Choosing moments to bound the energy of an acyclic C₁₀H₁₂ non-Kekulé diradical in the Pariser–Parr–Pople model

The molecule is C₁₀H₁₂, with the SMILES [CH2]C(=C)C(=C)C=C([CH2])C=C. Its 10 carbons, numbered in that order, have one π orbital each, and the nine bonds are 1–2–3, 4–5, 6–7–8, 9–10, 2–4, 4–6 and 7–9. The Hamiltonian is H = −t Σ hᵢⱼ + U Σ nᵢ↑nᵢ↓ + Σ Vᵢⱼ(nᵢ − 1)(nⱼ − 1), where hᵢⱼ = Σσ (c†ᵢσ cⱼσ + h.c.) hops along a bond. Here t = 2.4 eV and U = 11.13 eV. The geometry is idealized as flat, with bonds of 1.4 Å and 120° angles; 1–2–4–5, 2–4–6–7, 4–6–7–9 and 6–7–9–10 are trans. The last sum has each pair of atoms once. At r Å apart, Vᵢⱼ is the Mataga–Nishimoto form U/(1 + Ur/14.4) rounded to 0.01 eV, which at the shortest distances gives 5.35 eV at 1.40 Å, 3.87 eV at 2.425 Å and 3.52 eV at 2.80 Å.

E₀ is the lowest energy of this finite lattice model with 10 π electrons. Which of 10 families of constraints raise a lower bound on it most?

Bounds are rounded outwards (lower ones down, upper ones up), and in the table of candidates, shares between 1.5% and 2% are rounded down. Unless stated otherwise, gaps and percentages come from the printed numbers.

The Hückel levels are ±5.126, ±4.157, ±2.400, ±1.589 and 0 (twice) eV, so 10 free electrons leave an open shell, with two in the two orbitals at 0 eV, at a total of −26.54 eV. With the interaction, the best determinant found, which breaks spin symmetry with |n↑ − n↓| up to 0.77, gives E₀ ≤ −14.255 eV, and a Lanczos vector of spin 0 over 63,504 determinants gives E₀ ≤ −15.978 eV. Their difference, 1.723 eV, serves as the correlation energy.

A ground state makes the matrix ⟨A†B⟩ positive semidefinite for A, B in any list of operators, and has ⟨A†(Σnᵢ − 10)⟩ = 0, so the least ⟨H⟩ under these conditions is a lower bound. The first list has 1, cᵢσ, nᵢ, nᵢ↑nᵢ↓, cᵢ↑cᵢ↓, the spins Sᵢ and their adjoints. Averaging over spin rotations and particle–hole conjugation leaves 215 unknown moments, and the bound is −26.544 eV, which up to rounding is no better than dropping the interaction. No state has the optimal moments found. They make atom 2 empty, single and double with probabilities p₀ = 0.000, p₁ = 1.000 and p₂ = 0.000, for which Cauchy–Schwarz limits √(⟨h₁₂⟩² + ⟨h₂₃⟩² + ⟨h₂₄⟩²) to √(8p₁)(√p₀ + √p₂) = 0.00, yet they have √(1.327² + 1.327² + 0.685²) = 2.00.

At atom 2 the equations of motion are
  [c₂↑, H] = −2.4c₁↑ − 2.4c₃↑ − 2.4c₄↑ + 11.13n₂↓c₂↑ + φc₂↑,
  [n₂↓c₂↑, H] = 11.13n₂↓c₂↑ + φn₂↓c₂↑ − 2.4(n₂↓c₁↑ − S⁻₂c₁↓ + c†₁↓c₂↑c₂↓) − 2.4(n₂↓c₃↑ − S⁻₂c₃↓ + c†₃↓c₂↑c₂↓) − 2.4(n₂↓c₄↑ − S⁻₂c₄↓ + c†₄↓c₂↑c₂↓),
where φ = 5.35(n₁ − 1) + 5.35(n₃ − 1) + 5.35(n₄ − 1) + 3.87(n₅ − 1) + … is the potential of the other atoms.
They suggest some of these 10 candidates, each taken together with adjoints, spin-rotated images and i ↔ j:
- Hubbard operators: nᵢ↓cᵢ↑ on the 10 atoms
- bond hops: c†ᵢσ cⱼσ′ on the 9 bonds
- bond pairs: cᵢσ cⱼσ′ on the 9 bonds
- spin-dressed electrons: Sᶻᵢcⱼ↑ + S⁻ᵢcⱼ↓ on the 9 bonds
- charge-dressed electrons: nᵢcⱼ↑ on the 9 bonds
- electron triples: cᵢ↑cᵢ↓cⱼ↑ on the 9 bonds
- assisted hops: Σσ (nᵢ,−σ − ½)c†ᵢσ cⱼσ on the 9 bonds
- distant charge dressings: nᵢcₖ↑ on the 11 pairs i, k two bonds apart
- distant pairs: cᵢσ cₖσ′ on the 11 pairs i, k two bonds apart
- three-site operators: the spin-½ parts of c†cc, one factor per atom, on the 11 connected triples

Each round tries every candidate left. The table gives the share of the remaining gap that it closes, and the best is kept. A row ends when its family is kept. We stop after six rounds. Figures for sets whose bounds aren't printed use unrounded values.

candidate | round 1 | round 2 | round 3 | round 4 | round 5 | round 6
Hubbard operators | 73% | 9% | 33% | 12% | 34%
bond hops | 86%
bond pairs | 47% | 25% | 42%
spin-dressed electrons | 0% | 33%
charge-dressed electrons | 57% | 2% | 10% | 8% | 25% | 27%
electron triples | 0% | 19% | 3% | 0.2% | 1.5% | 1.5%
assisted hops | 43% | 7% | 30% | 11% | 12% | 8%
distant charge dressings | 0% | 0% | 1% | 1% | 14% | 20%
distant pairs | 0% | 0% | 3% | 15% | 9% | 8%
three-site operators | 0% | 4% | 25% | 24%

round | added | moments | largest block | seconds for the kept set | E₀ ≥ | gap/correlation energy
1 | bond hops | 420 | 20 | 0.2 | −17.482 | 87%
2 | spin-dressed electrons | 551 | 28 | 0.3 | −16.986 | 59%
3 | bond pairs | 601 | 28 | 0.4 | −16.565 | 34%
4 | three-site operators | 1946 | 94 | 5.8 | −16.422 | 26%
5 | Hubbard operators | 2250 | 104 | 8.7 | −16.272 | 17%
6 | charge-dressed electrons | 2840 | 122 | 17 | −16.192 | 12%

The spin-dressed electrons work together with the bond hops: they raise the bound by under 0.001 eV in round 1, but by 0.496 eV in round 2. Once the bond hops are in, the gain from Hubbard operators falls from 7.755 eV to 0.131 eV. Leaving one family out of the final set multiplies its gap by 2.5 (bond hops), 2.7 (spin-dressed electrons), 1.13 (bond pairs), 2.1 (three-site operators), 1.55 (Hubbard operators) and 1.37 (charge-dressed electrons).

Here are some uncertified moments of the optima found, beside the trial state's. Some spin correlations are left out.

moment | round 1 | round 2 | round 6 | trial state
⟨n₁↑n₁↓⟩ | 0.091 | 0.086 | 0.086 | 0.086
⟨n₂↑n₂↓⟩ | 0.150 | 0.148 | 0.167 | 0.167
⟨n₃↑n₃↓⟩ | 0.092 | 0.086 | 0.086 | 0.087
⟨n₄↑n₄↓⟩ | 0.148 | 0.149 | 0.164 | 0.167
⟨n₅↑n₅↓⟩ | 0.099 | 0.096 | 0.096 | 0.098
⟨h₁₂⟩ | 1.214 | 1.166 | 1.157 | 1.160
⟨h₂₃⟩ | 1.215 | 1.168 | 1.159 | 1.163
⟨h₂₄⟩ | 0.836 | 0.785 | 0.694 | 0.666
⟨h₄₅⟩ | 1.279 | 1.250 | 1.254 | 1.275
⟨h₄₆⟩ | 1.089 | 1.049 | 1.016 | 0.994
⟨S₁·S₂⟩ | – | −0.285 | −0.295 | −0.298
⟨S₂·S₃⟩ | – | −0.286 | −0.295 | −0.298
⟨S₂·S₄⟩ | – | −0.104 | −0.106 | −0.094
⟨S₄·S₅⟩ | – | −0.311 | −0.335 | −0.342

The mean occupations per one-electron orbital, each rounded on its own, are:

level | round 1 | round 2 | round 6 | trial state
−5.126 | 1.965 | 1.931 | 1.935 | 1.933
−4.157 | 1.948 | 1.911 | 1.914 | 1.907
−2.400 | 1.907 | 1.883 | 1.827 | 1.825
−1.589 | 1.832 | 1.859 | 1.781 | 1.773
0.000 | 1.000 | 1.000 | 1.000 | 1.000
1.589 | 0.168 | 0.141 | 0.219 | 0.227
2.400 | 0.093 | 0.117 | 0.173 | 0.175
4.157 | 0.052 | 0.089 | 0.086 | 0.093
5.126 | 0.035 | 0.069 | 0.065 | 0.067

With the multipliers checked in interval arithmetic, the families kept give −16.192 ≤ E₀ ≤ −15.978 eV. For the plain Hubbard model on the same graph, in units of t, here is the bracket with the first list and Hubbard operators, and the share of it that one more family closes.

model | Hubbard, U = 1t | Hubbard, U = 2t | Hubbard, U = 4t
E₀ ≤ | −8.991 | −7.341 | −5.073
E₀ ≥ | −9.278 | −7.889 | −5.944
bond hops | 2% | 8% | 14%
bond pairs | 0% | 0% | 0%
spin-dressed electrons | 63% | 62% | 60%
charge-dressed electrons | 14% | 16% | 18%
electron triples | 0% | 0% | 0%
assisted hops | 0% | 0% | 0%
distant charge dressings | 21% | 12% | 6%
distant pairs | 0% | 0% | 0%
three-site operators | 12% | 14% | 14%